The spin of seven strongly repelling electrons on an eight-dot piece of the triangular lattice

The dots, with one orbital each, lie on a triangular grid:

   1
 2   3   4   5
       6   7
     8

The 11 nearest-neighbour bonds are 1–2–3–4–5, 6–7, 1–3, 3–6, 4–6, 4–7, 5–7 and 6–8. The Hamiltonian is H = −t Σ hᵢⱼ + U Σ nᵢ↑nᵢ↓, where hᵢⱼ = Σσ (c†ᵢσ cⱼσ + h.c.) hops along a bond. Here t = 1, so energies are in units of t.

This finite Hubbard model holds seven electrons, and E(S) is its lowest energy with total spin S. Which spin does the ground state have at large U, and from which U on can that be proved?

Each U that suffices for the proof is rounded up, as are bounds marked ≤. Ratios come from the printed numbers.

The one-electron levels are −3.159793, −1.784633, −0.737384, 0.285763, 0.778057, 1, 1.643005 and 1.974984. The fully polarized state fills the lowest seven, for an energy of −1.9750 at any U. There is one hole, and the product of the matrix elements −t is negative around the loop through dots 1, 2 and 3, so Nagaoka's sign condition fails. Let T be the hopping, P project on states with no doubly occupied dot, and Q = 1 − P. At U = ∞ only PTP is left.

S | multiplets in P | in Q | lowest of T | lowest of PTP
1/2 | 112 | 2240 | −11.0779 | −2.8765
3/2 | 112 | 1232 | −9.5624 | −2.8052
5/2 | 48 | 168 | −6.7778 | −2.6623
7/2 | 8 | 0 | −1.9750 | −1.9750

The doublet wins at U = ∞, and since that state feels no repulsion, its energy E* ≈ −2.8765 is an upper bound at every U. For another spin, let γ be the height of PTP above E*, and κ the depth of T below E*, so that Q(H − E*)Q ≥ U − κ. With B = QTP, the Schur complement shows that this spin lies above E* once U > κ + ‖B(PTP − E*)⁻¹B†‖, and more crudely once U > κ + ‖B‖²/γ. For S = 3/2 the crude value is about 6.6859 + 20.472/0.0713. Keeping all of QHQ gives the exact U at which the spin passes E*. Each value is rounded up and verified (2.0 s in all), and covers every larger U. S = 7/2 has no states in Q, and stays above E*.

S | κ | γ | ‖B‖² | U that suffices: crude | with the resolvent | with all of QHQ
3/2 | 6.6859 | 0.0713 | 20.472 | 294 | 280 | 273
5/2 | 3.9013 | 0.2142 | 14.286 | 70.6 | 68.5 | 63.3

So the ground state is a doublet for every U ≥ 273. The crude test asks for 1.08 times that, and the resolvent for 1.03 times. The doublet's own energy is lower at finite U, and an upper bound found at one U holds for all smaller U. Using it in place of E* extends the proof a step at a time.

from U | E(1/2) ≤ | first other spin to reach it | proved down to U
273 | −2.9600 | 3/2 | 126
126 | −3.0570 | 3/2 | 76.7
76.7 | −3.1723 | 3/2 | 52.4
52.4 | −3.3078 | 3/2 | 38.1
38.1 | −3.4665 | 3/2 | 28.7
28.7 | −3.6540 | 3/2 | 22.2
22.2 | −3.8717 | 3/2 | 17.4
17.4 | −4.1289 | 3/2 | 13.8

Together these prove S = 1/2 for all U ≥ 13.8, where we stop. Uncertified values of E(S) − E*, for the spins that depend on U, are:

U | S = 1/2 | S = 3/2 | S = 5/2
10 | −2.059 | −1.683 | −0.976
20 | −1.099 | −0.862 | −0.433
50 | −0.452 | −0.313 | −0.055
100 | −0.227 | −0.122 | 0.078
200 | −0.114 | −0.026 | 0.146
500 | −0.046 | 0.033 | 0.187
1000 | −0.023 | 0.052 | 0.200

Other electron numbers N < 8 go the same way. Near ties at U = ∞ are left undecided.

N | E* | other S | κ | γ | ‖B‖² | U with the resolvent | with all of QHQ
2 | −5.2269 (S = 0) | 1 | −0.2825 | 0.2825 | 0.00 | 0 | 0
3 | −6.2538 (S = 1/2) | 3/2 | −0.5720 | 0.5720 | 0.00 | 0 | 0
4 | −6.3142 (S = 1) | 0 | 3.5747 | 0.0281 | 21.38 | 404 | 397
4 | the same | 2 | −0.9182 | 0.9182 | 0.00 | 0 | 0
5 | −6.0875 (S = 1/2) | 3/2 | 2.4683 | 0.6214 | 14.97 | 24 | 18.8
5 | the same | 5/2 | −1.4695 | 1.4695 | 0.00 | 0 | 0
6 | −4.819 (S = 0 or 1, within 0.01) | – | – | – | – | – | –